Exactly solvable pieces for the spin-1 Heisenberg model on the ruby lattice with the diameters of its hexagons, J = (2/3, 1, 1/2)

Spins 1 sit on the infinite ruby lattice with the diameters of its hexagons. Its 2D cell has six sites (A1 to A6), and A3(0,1) is A3 shifted by (0,1) cells. Each cell's 15 bonds form three symmetry classes:
class 1, J₁ = 2/3: A1–A4, A1–A5, A2–A3, A2–A6, A3–A6, A4–A5 (making triangles)
class 2, J₂ = 1: A1–A2, A1–A3(0,1), A2–A4(−1,0), A3–A5(−1,0), A4–A6(0,1), A5–A6 (making hexagons)
class 3, J₃ = 1/2: A1–A6(−1,1), A2–A5(−1,1), A3–A4(−1,−1) (diameters, making dimers)
H = Σ J Sᵢ·Sⱼ counts each bond once, with ħ = 1. Bound the ground-state energy per site, e.

Decimal bounds are rounded outwards (lower ones down, upper ones up). Gaps and percentages come from the printed numbers.

Let cₖ be the mean of ⟨S·S⟩ over class k. The classes have 1, 1 and 1/2 bonds per site, so e = (2/3)c₁ + c₂ + (1/4)c₃. An operator inequality on a small piece, averaged over its symmetry copies, constrains c₁, c₂ and c₃ in any state. Minimizing e under such constraints gives a lower bound. A piece's sites are numbered as listed, and a sum of spins shares its letter with its quantum number.

Single bonds allow −2 ≤ c₁, c₂, c₃ ≤ 1, so e ≥ −23/6, with the optimum c = (−2, −2, −2).

Stars.
(a) On the three-arm star {A1, A2, A3(0,1), A6(−1,1)}, K = S₂+S₃+S₄ and T = S₁+K give S₁·K = (1/2)T(T+1) − (1/2)K(K+1) − 1, with minimum −4 at (K, T) = (3, 2) (next −3 at (2, 1), then −2 at (1, 0)). Its bonds 1–2, 1–3 (class 2) and 1–4 (class 3) give 2c₂ + c₃ ≥ −4, which the last optimum's −6 violates.
(b) On the four-arm star {A1, A2, A4, A5, A3(0,1)}, K = S₂+S₃+S₄+S₅ and T = S₁+K give S₁·K = (1/2)T(T+1) − (1/2)K(K+1) − 1, with minimum −5 at (K, T) = (4, 3) (next −4 at (3, 2), then −3 at (2, 1)). Its bonds 1–3, 1–4 (class 1) and 1–2, 1–5 (class 2) give 2c₁ + 2c₂ ≥ −5, which the last optimum's −8 violates.
(c) The four-arm star {A1, A2, A4, A3(0,1), A6(−1,1)} has the levels of (b). Its bonds 1–3 (class 1), 1–2, 1–4 (class 2) and 1–5 (class 3) give c₁ + 2c₂ + c₃ ≥ −5, which the last optimum's −8 violates.
By (a), (b) and (c), e = (1/12)(2c₂ + c₃) + (1/4)(2c₁ + 2c₂) + (1/6)(c₁ + 2c₂ + c₃) ≥ −1/3 − 5/4 − 5/6 = −29/12, now at c = (−1, −3/2, −1).

Simplices gain nothing, as c = (−1, −3/2, −1) still satisfies the one inequality kept for these pieces: 3c₁ ≥ −3, from equal weights on the triangle {A1, A4, A5}.

Complete multipartite pieces gain nothing, as c = (−1, −3/2, −1) still satisfies all 4 inequalities kept for these pieces, which aren't listed here.

Pieces with weighted inner bonds.
(d) On the 5-site piece {A1, A2, A3(0,1), A4, A5}, K = S₄+S₅, L = S₂+S₃+K and T = S₁+L give 2S₁·L + S₄·S₅ = T(T+1) − L(L+1) + (1/2)K(K+1) − 4, with minimum −9 at (K, L, T) = (1, 3, 2) and (2, 4, 3) (next −8 at (0, 2, 1)). Its bonds 1–4, 1–5, 4–5 (class 1) and 1–2, 1–3 (class 2), counted with their weights, give 5c₁ + 4c₂ ≥ −9, which the last optimum's −11 violates.
(e) On the 6-site piece {A1, A2, A3(0,1), A6(−1,1), A4, A5}, K = S₅+S₆, L = S₂+S₃+S₄+K and T = S₁+L give 2S₁·L + S₅·S₆ = T(T+1) − L(L+1) + (1/2)K(K+1) − 4, with minimum −11 at (K, L, T) = (1, 4, 3) and (2, 5, 4) (next −10 at (0, 3, 2)). Its bonds 1–5, 1–6, 5–6 (class 1), 1–2, 1–3 (class 2) and 1–4 (class 3), counted with their weights, give 5c₁ + 4c₂ + 2c₃ ≥ −11, which the last optimum's −13 violates.
By (a), (d) and (e), e = (7/30)(2c₂ + c₃) + (1/8)(5c₁ + 4c₂) + (1/120)(5c₁ + 4c₂ + 2c₃) ≥ −14/15 − 9/8 − 11/120 = −43/20, now at c = (−3/5, −3/2, −1).

Trial states give upper bounds.
Point the spins in a plane, with A1 at 0°, A2 at 180°, A3 at 60°, A4 at 240°, A5 at 120°, A6 at 300°, and turn them by 240° and 120° per cell along the two axes. Then c₁ = cos 120°, c₂ = cos 180° and c₃ = cos 180°, so e ≤ −19/12 < −1.5833.
Put A2 and A5 down and A1, A3, A4 and A6 up, reversing with each step along the second axis. Then 4 of 6, 6 of 6 and 3 of 3 bonds are antiparallel, so c = (−1/3, −1, −1) and e ≤ −53/36 < −1.4722.
On each antiparallel bond, with i up and j down, now apply exp(−2iθ SˣᵢSʸⱼ), and write s = sin θ, u = cos θ. These gates commute, and a partner of spin S shortens a site's mean spin by u^(2S). Summing 2S over a site's partners gives m = 8 (A1, A3, A4, A6) and 10 (A2, A5). With g = uᵐ⁻¹, a gated bond's ⟨S·S⟩ is multiplied by gᵢgⱼ + s(gᵢ + gⱼ), and any other's by u^(2S) for each partner that its ends don't share:
  c₁ = (1/3)u¹² − (2/3)u¹⁶ − (2/3)su⁷ − (2/3)su⁹
  c₂ = −(1/3)u¹⁴ − (2/3)u¹⁶ − (4/3)su⁷ − (2/3)su⁹
  c₃ = −(2/3)u¹⁴ − (1/3)u¹⁸ − (4/3)su⁷ − (2/3)su⁹
At s = 0.13, c ≈ (−0.4427, −1.1211, −1.1212) and e ≤ −1.6965.

Each row keeps the pieces above it, except in the last column. Gaps run from the exact fractions above to the −1.6965 of the gated state, relative to its magnitude.
pieces added | inequalities kept for these pieces (the strongest for each left side) | e ≥ | gap | e ≥ from these and single bonds
single bonds | 6 | −3.8334 | 126% | −3.8334
stars | 13 | −2.4167 | 42% | −2.4167
simplices | 1 | −2.4167 | 42% | −3.1667
complete multipartite pieces | 4 | −2.4167 | 42% | −2.8334
pieces with weighted inner bonds | 22 | −2.1500 | 27% | −2.3834
The last column also rests on:
  2c₁ + 2c₂ ≥ −6, from equal weights on the square {A1, A6, A2, A5} (opposite corners first)
  4c₂ + 2c₃ ≥ −8, from equal weights on the complete bipartite graph of 2 + 3 sites {A1, A4(−1,0), A2, A3(0,1), A6(−1,1)}
  for simplices, e = c₂ + (1/4)c₃ + (2/9)(3c₁) ≥ −2 − 1/2 − 2/3 = −19/6
  for complete multipartite pieces, e = (1/12)c₃ + (1/3)(2c₁ + 2c₂) + (1/12)(4c₂ + 2c₃) ≥ −1/6 − 2 − 2/3 = −17/6
  for pieces with weighted inner bonds, e = (7/15)c₂ + (1/120)(5c₁ + 4c₂) + (1/8)(5c₁ + 4c₂ + 2c₃) ≥ −14/15 − 3/40 − 11/8 = −143/60
Of the inequalities kept in all rows together, 32 aren't printed above, as no bound in the table needs them.

So −2.1500 ≤ e ≤ −1.6965. The gated state leaves slack 0.6366 in (a), 2.3021 in (d) and 2.0597 in (e). Multiplied by 7/30, 1/8 and 1/120, that is 33%, 63% and 4% of the gap of 0.4535. With e ≤ −1.6965, single bonds and the lettered inequalities force −1.378 ≤ c₁ ≤ 0.456; c₂ ≤ −0.528.

Varying J₁ alone also uses:
  2c₂ ≥ −3, from equal weights on the two-arm star {A1, A2, A3(0,1)}
  5c₁ + 2c₃ ≥ −7, from weights 2 (1–2, 1–3, 1–4) and 1 (3–4) on the tailed triangle {A1, A6(−1,1), A4, A5}
  3c₁ + 2c₂ ≥ −5, from weights 1 (1–2, 1–3, 1–4, 1–5, 4–5) on the 5-site piece {A1, A2, A3(0,1), A4, A5}
The bound is then a broken line:
J₁ | optimal c | e ≥
0 to 5/4 | (−3/5, −3/2, −1) | −7/4 − (3/5)J₁
5/4 to 2 | (−1, −1, −1) | −5/4 − J₁